Three-index inequalities that P, Q and G leave violated

Example 1: the molecule HNS (SMILES N=S), in cc-pVDZ

The molecule HNS (SMILES N=S). Its nuclei are fixed at these points, in Å:
N 0.141 0.999 0
S −0.016 −0.533 0
H −0.732 1.534 0
We keep 12 electrons in 31 localized RHF/cc-pVDZ orbitals, and freeze 12 core electrons. Filled in Hartree–Fock: 1 = sp(N), 2 = σ(N–S), 3 = πz(N–S), 4 = σ(N–H), 5 = s(S), 6 = p(S). Empty: 7 = σ*(N–S), 8 = πz*(N–S), 9 = σ*(N–H). Outer (empty, and beyond the valence shells): 10–18 = s, px, py, pz, dxy, dyz, dz², dxz, dx²−y² on N; 19–27 = s, px, py, pz, dxy, dyz, dz², dxz, dx²−y² on S; 28–31 = s, px, py, pz on H.

H is the Hamiltonian in these orbitals, defined by its integrals rounded to doubles, and E₀ is its lowest singlet energy, in this finite basis and not the continuum. Energies are in millihartree, measured from the Hartree–Fock energy, rounded to −452.48245 hartree. Hartree–Fock means the solution that our iterations reach, which need not be the lowest. Bounds are proved, rounding errors included, and other numbers are only computed. The bounds are rounded outwards, and the windows between them come from the printed numbers. A solve can stop short of its optimum, usually by under 0.1 millihartree, so two solves of the same program can differ slightly.

A lower bound L comes from a semidefinite program that writes H − L as a sum of squares, plus terms that vanish at this electron number and spin. The P, Q and G conditions supply the squares O†O in which O is a sum of terms a_p a_q (P), of terms a†_p a†_q (Q), or of terms a†_p a_q and a constant (G). The T2′ condition supplies (C + u)†(C + u) + (C + v)(C + v)†, whose three-body parts cancel. Here C is a sum of cubic terms a†_p a_q a_r, and u and v are sums of single annihilators. The T1 condition supplies C†C + CC† with C a sum of terms a_p a_q a_r. For a singlet, T1 and T2′ each split by the spin of C, into a doublet and a quartet part. The quartet part of T2′ has no u or v, so it is plain T2. The dual program minimizes the energy over one- and two-electron density matrices that give the vanishing terms a zero mean and no allowed square a negative one. No real state need have these relaxed density matrices. A square's mean is a quadratic form in its coefficients, so each condition says that this form's matrix has no negative eigenvalue. To write it, we normal-order the terms with respect to Hartree–Fock, and count distinct products of spin-orbital operators as orthonormal.

An upper bound comes from a trial state, for which we try two or more choices of orbitals and starting point, suggested by a rough solve with the whole T2′ doublet, and keep the most promising. Apart from the bound, we compute the state's second-order perturbation correction, from a random sample of its terms if there are too many to sum.

A selected-CI trial state of about 500,000 determinants in localized orbitals gives E₀ ≤ −324.0, and second-order perturbation theory would lower its energy by 5.9. P, Q and G give E₀ ≥ −440.6, so the window between the bounds is 116.6 wide.

We show by hand that no state has the relaxed density matrices of P, Q and G. Any C that is cubic in creators and annihilators has {C†, C} = C†C + CC† ≥ 0, and this anticommutator is at most a two-electron operator. To find short C that violate it, we take the terms that weigh most in the lowest eigenvectors of the T1 and T2 matrices, up to 900 for each spin and symmetry, and run a beam search over sums of up to four of them. Here are a few, picked for both violation and variety, with their coefficients rounded to integers. Spin orbitals are written as an orbital's number and a spin, n is a†a, and means are in thousandths. Everything is real, so ⟨{B†, A}⟩ = ⟨{A†, B}⟩.

Inequality 1 is of type T2, on 5 = s(S) and 6 = p(S).
Let C = a†5↓ a6↑ a5↑.
{C†, C} = n5↓ + n5↑ n6↑ − n5↑ n5↓ − n5↓ n6↑
operator | trial state | relaxed
n5↓ | 980.3 | 971.7
n5↑ n6↑ | 957.9 | 829.7
n5↑ n5↓ | 969.5 | 966.9
n5↓ n6↑ | 961.0 | 837.5
At the relaxed density matrices:
⟨{C†, C}⟩ = 971.7 + 829.7 − 966.9 − 837.5 = −3.0
That is negative, where the trial state gives 7.7. Imposing T2′ on this triple of orbitals, with every choice of spins and any u and v, raises the lower bound by 0.12.

Inequality 2 is of type T1, on 3 = πz(N–S), 8 = πz*(N–S) and 25 = outer dz²(S).
Let C = a25↑ a8↑ a3↑.
{C†, C} = 1 − n3↑ − n8↑ − n25↑ + n3↑ n8↑ + n3↑ n25↑ + n8↑ n25↑
operator | trial state | relaxed
n3↑ | 937.7 | 936.0
n8↑ | 64.1 | 222.2
n25↑ | 5.0 | 9.3
n3↑ n8↑ | 15.4 | 161.4
n3↑ n25↑ | 2.3 | 1.8
n8↑ n25↑ | 0.4 | 2.3
At the relaxed density matrices:
⟨{C†, C}⟩ = 1000 − 936.0 − 222.2 − 9.3 + 161.4 + 1.8 + 2.3 = −2.0
That is negative, where the trial state gives 11.3. Imposing T1 on this triple of orbitals, with every choice of spins, raises the lower bound by 0.03.

Inequality 3 is of type T2, on 1 = sp(N), 3 = πz(N–S), 6 = p(S) and 8 = πz*(N–S).
Let A = a†1↓ a8↑ a3↑ and B = a†6↓ a8↑ a3↑.
{A†, A} = n1↓ + n3↑ n8↑ − n1↓ n3↑ − n1↓ n8↑
{B†, B} = n6↓ + n3↑ n8↑ − n3↑ n6↓ − n6↓ n8↑
{A†, B} = a†6↓ a1↓ − n3↑ a†6↓ a1↓ − n8↑ a†6↓ a1↓
operator | trial state | relaxed
n1↓ | 979.8 | 914.6
n3↑ n8↑ | 15.4 | 161.4
n1↓ n3↑ | 920.9 | 867.4
n1↓ n8↑ | 57.8 | 180.5
a†6↓ a1↓ | 4.8 | 78.2
n3↑ a†6↓ a1↓ | 4.3 | 79.9
n8↑ a†6↓ a1↓ | 3.4 | 31.1
n6↓ | 976.2 | 848.3
n3↑ n6↓ | 917.3 | 809.1
n6↓ n8↑ | 58.5 | 170.5
At the relaxed density matrices:
⟨{A†, A}⟩ = 914.6 + 161.4 − 867.4 − 180.5 = 28.1
⟨{B†, B}⟩ = 848.3 + 161.4 − 809.1 − 170.5 = 30.1
⟨{A†, B}⟩ = 78.2 − 79.9 − 31.1 = −32.8
Take C = A + B. Then ⟨{C†, C}⟩ = 28.1 + 30.1 − 2·32.8 = −7.4.
That is negative, where the trial state gives 26.5. Imposing T2′ on these triples of orbitals, with every choice of spins and any u and v, raises the lower bound by 0.05.

Inequality 4 is of type T2, on 3 = πz(N–S), 5 = s(S), 6 = p(S), 8 = πz*(N–S) and 26 = outer dxz(S).
Let A = a†5↑ a8↑ a3↑, B = a†3↓ a5↓ a8↑ and D = a†26↓ a6↓ a3↑.
{A†, A} = n5↑ − n3↑ n5↑ + n3↑ n8↑ − n5↑ n8↑
{B†, B} = n3↓ − n3↓ n8↑ + n5↓ n8↑ − n3↓ n5↓
{D†, D} = n26↓ + n3↑ n6↓ − n3↑ n26↓ − n6↓ n26↓
{A†, B} = −a†3↑ a†3↓ a5↓ a5↑
{A†, D} = a†8↑ a†26↓ a6↓ a5↑
{B†, D} = 0
operator | trial state | relaxed
n5↑ | 980.32 | 971.66
n3↑ n5↑ | 920.19 | 922.81
n3↑ n8↑ | 15.35 | 161.44
n5↑ n8↑ | 56.98 | 207.22
a†3↑ a†3↓ a5↓ a5↑ | 9.20 | 12.93
a†8↑ a†26↓ a6↓ a5↑ | 33.47 | 45.05
n3↓ | 937.73 | 936.01
n3↓ n8↑ | 23.08 | 166.46
n5↓ n8↑ | 59.72 | 207.48
n3↓ n5↓ | 920.19 | 922.81
n26↓ | 6.99 | 11.64
n3↑ n6↓ | 917.29 | 809.15
n3↑ n26↓ | 5.97 | 5.82
n6↓ n26↓ | 1.99 | 2.35
At the relaxed density matrices:
⟨{A†, A}⟩ = 971.66 − 922.81 + 161.44 − 207.22 = 3.07
⟨{B†, B}⟩ = 936.01 − 166.46 + 207.48 − 922.81 = 54.22
⟨{D†, D}⟩ = 11.64 + 809.15 − 5.82 − 2.35 = 812.62
⟨{A†, B}⟩ = −12.93
⟨{A†, D}⟩ = 45.05
Take C = 15A + 3B − D. Then ⟨{C†, C}⟩ = 225·3.07 + 9·54.22 + 812.62 − 90·12.93 − 30·45.05 = −523.85.
That is negative, where the trial state gives 3734.34. Imposing T2′ on these triples of orbitals, with every choice of spins and any u and v, raises the lower bound by 0.05.

Inequality 5 is of type T1, on 3 = πz(N–S), 5 = s(S), 7 = σ*(N–S) and 8 = πz*(N–S).
Let A = a8↑ a7↑ a3↓, B = a8↑ a3↑ a7↓ and D = a8↑ a5↑ a8↓.
{A†, A} = 1 − n7↑ − n8↑ − n3↓ + n7↑ n8↑ + n3↓ n7↑ + n3↓ n8↑
{B†, B} = 1 − n3↑ − n8↑ − n7↓ + n3↑ n8↑ + n3↑ n7↓ + n7↓ n8↑
{D†, D} = 1 − n5↑ − n8↑ − n8↓ + n5↑ n8↑ + n5↑ n8↓ + n8↑ n8↓
{A†, B} = a†7↑ a†3↓ a7↓ a3↑
{A†, D} = a†7↑ a†3↓ a8↓ a5↑
{B†, D} = a†3↑ a†7↓ a8↓ a5↑
operator | trial state | relaxed
n7↑ | 20.90 | 33.33
n8↑ | 64.15 | 222.18
n3↓ | 937.73 | 936.01
n7↑ n8↑ | 3.50 | 9.75
n3↓ n7↑ | 14.81 | 16.76
n3↓ n8↑ | 23.08 | 166.46
a†7↑ a†3↓ a7↓ a3↑ | −1.05 | −3.99
a†7↑ a†3↓ a8↓ a5↑ | −6.67 | −8.93
n3↑ | 937.73 | 936.01
n7↓ | 20.90 | 33.33
n3↑ n8↑ | 15.35 | 161.44
n3↑ n7↓ | 14.81 | 16.76
n7↓ n8↑ | 5.34 | 18.76
a†3↑ a†7↓ a8↓ a5↑ | −2.40 | −2.74
n5↑ | 980.32 | 971.66
n8↓ | 64.15 | 222.18
n5↑ n8↑ | 56.98 | 207.22
n5↑ n8↓ | 59.72 | 207.48
n8↑ n8↓ | 46.62 | 103.25
At the relaxed density matrices:
⟨{A†, A}⟩ = 1000 − 33.33 − 222.18 − 936.01 + 9.75 + 16.76 + 166.46 = 1.45
⟨{B†, B}⟩ = 1000 − 936.01 − 222.18 − 33.33 + 161.44 + 16.76 + 18.76 = 5.44
⟨{D†, D}⟩ = 1000 − 971.66 − 222.18 − 222.18 + 207.22 + 207.48 + 103.25 = 101.93
⟨{A†, B}⟩ = −3.99
⟨{A†, D}⟩ = −8.93
⟨{B†, D}⟩ = −2.74
Take C = 8A + 5B + D. Then ⟨{C†, C}⟩ = 64·1.45 + 25·5.44 + 101.93 − 80·3.99 − 16·8.93 − 10·2.74 = −158.75.
That is negative, where the trial state gives 1349.02. Imposing T1 on these triples of orbitals, with every choice of spins, raises the lower bound by less than 0.01.

Inequality 6 is of type T1, on 1 = sp(N), 4 = σ(N–H), 6 = p(S), 11 = outer px(N) and 23 = outer dxy(S).
Let A = a23↑ a6↑ a1↑, B = a11↑ a6↑ a1↑, D = a23↑ a6↑ a4↑ and F = a11↑ a6↑ a4↑.
{A†, A} = 1 − n1↑ − n6↑ − n23↑ + n1↑ n6↑ + n1↑ n23↑ + n6↑ n23↑
{B†, B} = 1 − n1↑ − n6↑ − n11↑ + n1↑ n6↑ + n1↑ n11↑ + n6↑ n11↑
{D†, D} = 1 − n4↑ − n6↑ − n23↑ + n4↑ n6↑ + n4↑ n23↑ + n6↑ n23↑
{F†, F} = 1 − n4↑ − n6↑ − n11↑ + n4↑ n6↑ + n4↑ n11↑ + n6↑ n11↑
{A†, B} = −a†23↑ a11↑ + n1↑ a†23↑ a11↑ + n6↑ a†23↑ a11↑
{A†, D} = −a†1↑ a4↑ + n6↑ a†1↑ a4↑ + n23↑ a†1↑ a4↑
{A†, F} = a†1↑ a†23↑ a11↑ a4↑
{B†, D} = a†1↑ a†11↑ a23↑ a4↑
{B†, F} = −a†1↑ a4↑ + n6↑ a†1↑ a4↑ + n11↑ a†1↑ a4↑
{D†, F} = −a†23↑ a11↑ + n4↑ a†23↑ a11↑ + n6↑ a†23↑ a11↑
operator | trial state | relaxed
n1↑ | 979.8 | 914.6
n6↑ | 976.2 | 848.3
n23↑ | 6.4 | 10.4
n1↑ n6↑ | 956.5 | 766.6
n1↑ n23↑ | 5.5 | 3.9
n6↑ n23↑ | 2.4 | 1.9
a†23↑ a11↑ | 2.3 | 3.4
n1↑ a†23↑ a11↑ | 1.1 | 0.9
n6↑ a†23↑ a11↑ | 1.6 | 0.7
a†1↑ a4↑ | 2.5 | 24.6
n6↑ a†1↑ a4↑ | 2.4 | 28.6
n23↑ a†1↑ a4↑ | 0.3 | 1.7
a†1↑ a†23↑ a11↑ a4↑ | 0.5 | 0.9
n11↑ | 4.6 | 5.8
n1↑ n11↑ | 1.1 | 0.9
n6↑ n11↑ | 4.2 | 1.8
a†1↑ a†11↑ a23↑ a4↑ | 0.4 | 0.6
n11↑ a†1↑ a4↑ | 1.2 | 1.3
n4↑ | 982.3 | 968.4
n4↑ n6↑ | 958.9 | 828.3
n4↑ n23↑ | 6.0 | 6.2
n4↑ a†23↑ a11↑ | 1.9 | 2.2
n4↑ n11↑ | 3.6 | 4.1
At the relaxed density matrices:
⟨{A†, A}⟩ = 1000 − 914.6 − 848.3 − 10.4 + 766.6 + 3.9 + 1.9 = −0.9
⟨{B†, B}⟩ = 1000 − 914.6 − 848.3 − 5.8 + 766.6 + 0.9 + 1.8 = 0.6
⟨{D†, D}⟩ = 1000 − 968.4 − 848.3 − 10.4 + 828.3 + 6.2 + 1.9 = 9.3
⟨{F†, F}⟩ = 1000 − 968.4 − 848.3 − 5.8 + 828.3 + 4.1 + 1.8 = 11.7
⟨{A†, B}⟩ = −3.4 + 0.9 + 0.7 = −1.8
⟨{A†, D}⟩ = −24.6 + 28.6 + 1.7 = 5.7
⟨{A†, F}⟩ = 0.9
⟨{B†, D}⟩ = 0.6
⟨{B†, F}⟩ = −24.6 + 28.6 + 1.3 = 5.3
⟨{D†, F}⟩ = −3.4 + 2.2 + 0.7 = −0.5
Take C = 3A + 2B − D − F. Then ⟨{C†, C}⟩ = −9·0.9 + 4·0.6 + 9.3 + 11.7 − 12·1.8 − 6·5.7 − 6·0.9 − 4·0.6 − 4·5.3 − 2·0.5 = −70.5.
That is negative, where the trial state gives 25.8. Imposing T1 on these triples of orbitals, with every choice of spins, raises the lower bound by 0.09.

Now we try longer operators. For each condition below we find the lowest eigenvector of its whole matrix at the relaxed density matrices of P, Q and G. We rank its cubic terms by their squared coefficient times their diagonal element's height above that eigenvalue. We take the highest, with every choice of spins on the same orbitals, and impose the condition on those alone, with any u and v for T2′. The eigenvalues are those of that smaller matrix, in thousandths. A negative eigenvalue is a violation, and any above −0.05 is shown as 0.

T1 quartet:
cubic terms | lowest eigenvalue | fifth | E₀ ≥ | gain
10 | −5.7 | 0 | −440.5 | 0.1
30 | −7.1 | 0 | −440.3 | 0.3
100 | −8.0 | −1.6 | −440.1 | 0.5
300 | −8.6 | −3.7 | −439.6 | 1.0
1000 | −8.9 | −4.9 | −438.8 | 1.8
4495 (all) | −8.9 | −6.3 | −438.1 | 2.5

T2 quartet:
cubic terms | lowest eigenvalue | fifth | E₀ ≥ | gain
10 | −5.4 | 0 | −440.5 | 0.1
30 | −7.4 | 0 | −440.4 | 0.2
100 | −11.5 | −0.9 | −439.8 | 0.8
300 | −13.8 | −5.0 | −438.4 | 2.2
1000 | −15.0 | −7.5 | −434.8 | 5.8
3000 | −15.4 | −9.3 | −426.2 | 14.4
14415 (all) | −15.4 | −12.0 | −407.2 | 33.4

T2′ doublet:
cubic terms | lowest eigenvalue | fifth | E₀ ≥ | gain
15 | −3.8 | 0 | −440.6 | 0.0
43 | −19.2 | 0 | −439.7 | 0.9
143 | −32.9 | 0 | −437.0 | 3.6
453 | −42.1 | −6.4 | −433.8 | 6.8
1479 | −47.4 | −11.8 | −425.3 | 15.3
4165 | −49.3 | −15.2 | −406.0 | 34.6
29791 (all) | −49.7 | −30.4 | −334.6 | 106.0

Example 2: cis-diazene with its H1–N2–N3–H4 dihedral at 55°, in 6-31G

The definitions and methods carry over from above, with every symbol now referring to this example.

cis-diazene (H₂N₂, SMILES [H]/N=N\[H], with its heavy atoms numbered from the left), turned about its N2–N3 bond so that the dihedral H1–N2–N3–H4 is 55° (from 0°). Its nuclei are fixed at these points, in Å:
H1 1.127 −0.369 0.709
N2 0.602 0.028 −0.101
N3 −0.602 −0.028 −0.101
H4 −1.127 0.369 0.709
We keep 12 electrons in 20 localized RHF/6-31G orbitals, and freeze 4 core electrons. Filled in Hartree–Fock: 1 = σ(H1–N2), 2 = sp(N2), 3 = σ(N2–N3), 4 = π(N2–N3), 5 = sp(N3), 6 = σ(N3–H4). Empty: 7 = σ*(H1–N2), 8 = σ*(N2–N3), 9 = π*(N2–N3), 10 = σ*(N3–H4). Outer (empty, and beyond the valence shells): 11 = s on H1; 12–15 = s, px, py, pz on N2; 16–19 = s, px, py, pz on N3; 20 = s on H4.

Energies are in millihartree, measured from the Hartree–Fock energy, rounded to −109.87270 hartree.

A selected-CI trial state of about 1.5 million determinants in localized orbitals gives E₀ ≤ −249.1, and second-order perturbation theory would lower its energy by 0.44. P, Q and G give E₀ ≥ −319.1, so the window between the bounds is 70.0 wide.

Inequality 1 is of type T1, on 4 = π(N2–N3), 9 = π*(N2–N3), 14 = outer py(N2) and 18 = outer py(N3).
Let A = a18↑ a9↑ a4↑ and B = a14↑ a9↑ a4↑.
{A†, A} = 1 − n4↑ − n9↑ − n18↑ + n4↑ n9↑ + n4↑ n18↑ + n9↑ n18↑
{B†, B} = 1 − n4↑ − n9↑ − n14↑ + n4↑ n9↑ + n4↑ n14↑ + n9↑ n14↑
{A†, B} = −a†18↑ a14↑ + n4↑ a†18↑ a14↑ + n9↑ a†18↑ a14↑
operator | trial state | relaxed
n4↑ | 946.3 | 940.1
n9↑ | 58.4 | 112.0
n18↑ | 2.9 | 5.4
n4↑ n9↑ | 12.8 | 56.3
n4↑ n18↑ | 0.5 | 0.8
n9↑ n18↑ | 0.1 | 0.7
a†18↑ a14↑ | 1.6 | 2.0
n4↑ a†18↑ a14↑ | 0.1 | −0.2
n9↑ a†18↑ a14↑ | 0.0 | 0.4
n14↑ | 2.9 | 5.4
n4↑ n14↑ | 0.5 | 0.8
n9↑ n14↑ | 0.1 | 0.7
At the relaxed density matrices:
⟨{A†, A}⟩ = 1000 − 940.1 − 112.0 − 5.4 + 56.3 + 0.8 + 0.7 = 0.3
⟨{B†, B}⟩ = 1000 − 940.1 − 112.0 − 5.4 + 56.3 + 0.8 + 0.7 = 0.3
⟨{A†, B}⟩ = −2.0 − 0.2 + 0.4 = −1.8
Take C = A + B. Then ⟨{C†, C}⟩ = 0.3 + 0.3 − 2·1.8 = −3.0.
That is negative, where the trial state gives 8.6. Imposing T1 on these triples of orbitals, with every choice of spins, raises the lower bound by 0.04.

Inequality 2 is of type T2, on 3 = σ(N2–N3), 4 = π(N2–N3), 8 = σ*(N2–N3) and 9 = π*(N2–N3).
Let A = a†3↓ a8↑ a3↑ and B = a†4↓ a9↑ a3↑.
{A†, A} = n3↓ + n3↑ n8↑ − n3↑ n3↓ − n3↓ n8↑
{B†, B} = n4↓ + n3↑ n9↑ − n3↑ n4↓ − n4↓ n9↑
{A†, B} = −a†8↑ a†4↓ a3↓ a9↑
operator | trial state | relaxed
n3↓ | 987.28 | 984.73
n3↑ n8↑ | 4.32 | 4.23
n3↑ n3↓ | 978.23 | 978.30
n3↓ n8↑ | 9.20 | 9.09
a†8↑ a†4↓ a3↓ a9↑ | −5.14 | −9.44
n4↓ | 946.31 | 940.10
n3↑ n9↑ | 55.97 | 107.05
n3↑ n4↓ | 937.74 | 933.35
n4↓ n9↑ | 20.05 | 63.63
At the relaxed density matrices:
⟨{A†, A}⟩ = 984.73 + 4.23 − 978.30 − 9.09 = 1.57
⟨{B†, B}⟩ = 940.10 + 107.05 − 933.35 − 63.63 = 50.17
⟨{A†, B}⟩ = 9.44
Take C = 5A − B. Then ⟨{C†, C}⟩ = 25·1.57 + 50.17 − 10·9.44 = −4.98.
That is negative, where the trial state gives 97.34. Imposing T2′ on these triples of orbitals, with every choice of spins and any u and v, raises the lower bound by less than 0.01.

Inequality 3 is of type T2, on 3 = σ(N2–N3), 5 = sp(N3) and 6 = σ(N3–H4).
Let A = a†6↓ a6↑ a5↑, B = a†5↓ a6↑ a5↑ and D = a†3↓ a6↑ a5↑.
{A†, A} = n6↓ + n5↑ n6↑ − n5↑ n6↓ − n6↑ n6↓
{B†, B} = n5↓ + n5↑ n6↑ − n5↑ n5↓ − n5↓ n6↑
{D†, D} = n3↓ + n5↑ n6↑ − n3↓ n5↑ − n3↓ n6↑
{A†, B} = a†5↓ a6↓ − n5↑ a†5↓ a6↓ − n6↑ a†5↓ a6↓
{A†, D} = a†3↓ a6↓ − n5↑ a†3↓ a6↓ − n6↑ a†3↓ a6↓
{B†, D} = a†3↓ a5↓ − n5↑ a†3↓ a5↓ − n6↑ a†3↓ a5↓
operator | trial state | relaxed
n6↓ | 983.13 | 972.46
n5↑ n6↑ | 966.72 | 928.09
n5↑ n6↓ | 967.74 | 929.81
n6↑ n6↓ | 976.13 | 962.84
a†5↓ a6↓ | 4.09 | 16.56
n5↑ a†5↓ a6↓ | 3.50 | 17.79
n6↑ a†5↓ a6↓ | 2.23 | 14.52
a†3↓ a6↓ | 2.71 | 2.27
n5↑ a†3↓ a6↓ | 2.30 | 1.60
n6↑ a†3↓ a6↓ | 1.80 | 1.27
n5↓ | 982.77 | 949.37
n5↑ n5↓ | 973.08 | 916.50
n5↓ n6↑ | 967.74 | 929.81
a†3↓ a5↓ | 2.38 | 2.44
n5↑ a†3↓ a5↓ | 2.40 | 4.23
n6↑ a†3↓ a5↓ | 2.28 | 2.76
n3↓ | 987.28 | 984.73
n3↓ n5↑ | 971.16 | 940.62
n3↓ n6↑ | 971.40 | 963.17
At the relaxed density matrices:
⟨{A†, A}⟩ = 972.46 + 928.09 − 929.81 − 962.84 = 7.90
⟨{B†, B}⟩ = 949.37 + 928.09 − 916.50 − 929.81 = 31.15
⟨{D†, D}⟩ = 984.73 + 928.09 − 940.62 − 963.17 = 9.03
⟨{A†, B}⟩ = 16.56 − 17.79 − 14.52 = −15.75
⟨{A†, D}⟩ = 2.27 − 1.60 − 1.27 = −0.60
⟨{B†, D}⟩ = 2.44 − 4.23 − 2.76 = −4.55
Take C = 4A + 2B + D. Then ⟨{C†, C}⟩ = 16·7.90 + 4·31.15 + 9.03 − 16·15.75 − 8·0.60 − 4·4.55 = −14.97.
That is negative, where the trial state gives 95.24. Imposing T2′ on these triples of orbitals, with every choice of spins and any u and v, raises the lower bound by 0.02.

Inequality 4 is of type T2, on 1 = σ(H1–N2), 2 = sp(N2), 3 = σ(N2–N3), 7 = σ*(H1–N2) and 15 = outer pz(N2).
Let A = a†1↓ a2↑ a1↑, B = a†2↓ a2↑ a1↑, D = a†3↓ a2↑ a1↑ and F = a†7↓ a15↑ a1↑.
{A†, A} = n1↓ + n1↑ n2↑ − n1↑ n1↓ − n1↓ n2↑
{B†, B} = n2↓ + n1↑ n2↑ − n1↑ n2↓ − n2↑ n2↓
{D†, D} = n3↓ + n1↑ n2↑ − n1↑ n3↓ − n2↑ n3↓
{F†, F} = n7↓ + n1↑ n15↑ − n1↑ n7↓ − n7↓ n15↑
{A†, B} = a†2↓ a1↓ − n1↑ a†2↓ a1↓ − n2↑ a†2↓ a1↓
{A†, D} = a†3↓ a1↓ − n1↑ a†3↓ a1↓ − n2↑ a†3↓ a1↓
{A†, F} = −a†2↑ a†7↓ a1↓ a15↑
{B†, D} = a†3↓ a2↓ − n1↑ a†3↓ a2↓ − n2↑ a†3↓ a2↓
{B†, F} = −a†2↑ a†7↓ a2↓ a15↑
{D†, F} = −a†2↑ a†7↓ a3↓ a15↑
operator | trial state | relaxed
n1↓ | 983.13 | 972.46
n1↑ n2↑ | 966.72 | 928.09
n1↑ n1↓ | 976.13 | 962.84
n1↓ n2↑ | 967.74 | 929.81
a†2↓ a1↓ | 4.09 | 16.56
n1↑ a†2↓ a1↓ | 2.23 | 14.52
n2↑ a†2↓ a1↓ | 3.50 | 17.79
a†3↓ a1↓ | 2.71 | 2.27
n1↑ a†3↓ a1↓ | 1.80 | 1.27
n2↑ a†3↓ a1↓ | 2.30 | 1.60
a†2↑ a†7↓ a1↓ a15↑ | −2.85 | −3.31
n2↓ | 982.77 | 949.37
n1↑ n2↓ | 967.74 | 929.81
n2↑ n2↓ | 973.08 | 916.50
a†3↓ a2↓ | 2.38 | 2.44
n1↑ a†3↓ a2↓ | 2.28 | 2.76
n2↑ a†3↓ a2↓ | 2.40 | 4.23
a†2↑ a†7↓ a2↓ a15↑ | 0.13 | −0.07
n3↓ | 987.28 | 984.73
n1↑ n3↓ | 971.40 | 963.17
n2↑ n3↓ | 971.16 | 940.62
a†2↑ a†7↓ a3↓ a15↑ | 0.26 | 0.43
n7↓ | 16.76 | 26.74
n1↑ n15↑ | 3.61 | 4.15
n1↑ n7↓ | 7.22 | 9.03
n7↓ n15↑ | 0.52 | 1.51
At the relaxed density matrices:
⟨{A†, A}⟩ = 972.46 + 928.09 − 962.84 − 929.81 = 7.90
⟨{B†, B}⟩ = 949.37 + 928.09 − 929.81 − 916.50 = 31.15
⟨{D†, D}⟩ = 984.73 + 928.09 − 963.17 − 940.62 = 9.03
⟨{F†, F}⟩ = 26.74 + 4.15 − 9.03 − 1.51 = 20.35
⟨{A†, B}⟩ = 16.56 − 14.52 − 17.79 = −15.75
⟨{A†, D}⟩ = 2.27 − 1.27 − 1.60 = −0.60
⟨{A†, F}⟩ = 3.31
⟨{B†, D}⟩ = 2.44 − 2.76 − 4.23 = −4.55
⟨{B†, F}⟩ = 0.07
⟨{D†, F}⟩ = −0.43
Take C = 6A + 3B + 2D − F. Then ⟨{C†, C}⟩ = 36·7.90 + 9·31.15 + 4·9.03 + 20.35 − 36·15.75 − 24·0.60 − 12·3.31 − 12·4.55 − 6·0.07 + 4·0.43 = −53.20.
That is negative, where the trial state gives 199.32. Imposing T2′ on these triples of orbitals, with every choice of spins and any u and v, raises the lower bound by 0.04.

Inequality 5 is of type T2, on 2 = sp(N2), 3 = σ(N2–N3), 4 = π(N2–N3), 5 = sp(N3), 8 = σ*(N2–N3) and 9 = π*(N2–N3).
Let A = a†8↓ a9↑ a8↑, B = a†3↓ a9↑ a3↑, D = a†5↓ a8↑ a4↑ and F = a†2↓ a8↑ a4↑.
{A†, A} = n8↓ + n8↑ n9↑ − n8↑ n8↓ − n8↓ n9↑
{B†, B} = n3↓ + n3↑ n9↑ − n3↑ n3↓ − n3↓ n9↑
{D†, D} = n5↓ + n4↑ n8↑ − n4↑ n5↓ − n5↓ n8↑
{F†, F} = n2↓ + n4↑ n8↑ − n2↓ n4↑ − n2↓ n8↑
{A†, B} = −a†8↑ a†3↓ a8↓ a3↑
{A†, D} = a†9↑ a†5↓ a8↓ a4↑
{A†, F} = a†9↑ a†2↓ a8↓ a4↑
{B†, D} = 0
{B†, F} = 0
{D†, F} = a†2↓ a5↓ − n4↑ a†2↓ a5↓ − n8↑ a†2↓ a5↓
operator | trial state | relaxed
n8↓ | 13.21 | 18.06
n8↑ n9↑ | 2.40 | 4.57
n8↑ n8↓ | 4.11 | 9.63
n8↓ n9↑ | 4.20 | 9.37
a†8↑ a†3↓ a8↓ a3↑ | 4.88 | 4.86
a†9↑ a†5↓ a8↓ a4↑ | −3.63 | −6.10
a†9↑ a†2↓ a8↓ a4↑ | −3.63 | −6.10
n3↓ | 987.28 | 984.73
n3↑ n9↑ | 55.97 | 107.05
n3↑ n3↓ | 978.23 | 978.30
n3↓ n9↑ | 54.92 | 105.32
n5↓ | 982.77 | 949.37
n4↑ n8↑ | 10.00 | 10.77
n4↑ n5↓ | 931.79 | 901.32
n5↓ n8↑ | 11.82 | 10.02
a†2↓ a5↓ | 6.21 | 30.15
n4↑ a†2↓ a5↓ | 5.82 | 30.68
n8↑ a†2↓ a5↓ | 0.08 | −0.10
n2↓ | 982.77 | 949.37
n2↓ n4↑ | 931.79 | 901.32
n2↓ n8↑ | 11.82 | 10.02
At the relaxed density matrices:
⟨{A†, A}⟩ = 18.06 + 4.57 − 9.63 − 9.37 = 3.63
⟨{B†, B}⟩ = 984.73 + 107.05 − 978.30 − 105.32 = 8.16
⟨{D†, D}⟩ = 949.37 + 10.77 − 901.32 − 10.02 = 48.80
⟨{F†, F}⟩ = 949.37 + 10.77 − 901.32 − 10.02 = 48.80
⟨{A†, B}⟩ = −4.86
⟨{A†, D}⟩ = −6.10
⟨{A†, F}⟩ = −6.10
⟨{D†, F}⟩ = 30.15 − 30.68 + 0.10 = −0.43
Take C = 8A + 4B + D + F. Then ⟨{C†, C}⟩ = 64·3.63 + 16·8.16 + 48.80 + 48.80 − 64·4.86 − 16·6.10 − 16·6.10 − 2·0.43 = −46.62.
That is negative, where the trial state gives 299.26. Imposing T2′ on these triples of orbitals, with every choice of spins and any u and v, raises the lower bound by 0.01.

Now we try longer operators.

T1 doublet:
cubic terms | lowest eigenvalue | fifth | E₀ ≥ | gain
11 | 0 | 0 | −319.1 | 0.0
41 | −0.4 | 0 | −319.1 | 0.0
133 | −5.5 | 0 | −318.9 | 0.2
431 | −8.2 | −4.7 | −316.6 | 2.5
1355 | −9.6 | −7.5 | −306.9 | 12.2
2660 (all) | −9.8 | −8.8 | −298.1 | 21.0

T1 quartet:
cubic terms | lowest eigenvalue | fifth | E₀ ≥ | gain
10 | −1.9 | 0 | −319.1 | 0.0
30 | −4.1 | 0 | −319.0 | 0.1
100 | −6.0 | −2.2 | −317.7 | 1.4
300 | −6.9 | −4.3 | −316.0 | 3.1
1140 (all) | −7.1 | −5.4 | −312.3 | 6.8

T2′ doublet:
cubic terms | lowest eigenvalue | fifth | E₀ ≥ | gain
16 | 0 | 0 | −319.1 | 0.0
49 | −4.4 | 0 | −318.9 | 0.2
167 | −14.7 | 0 | −315.4 | 3.7
469 | −24.4 | −3.6 | −306.0 | 13.1
1422 | −30.0 | −10.7 | −292.0 | 27.1
4128 | −32.2 | −18.8 | −264.8 | 54.3
8000 (all) | −32.5 | −23.9 | −251.9 | 67.2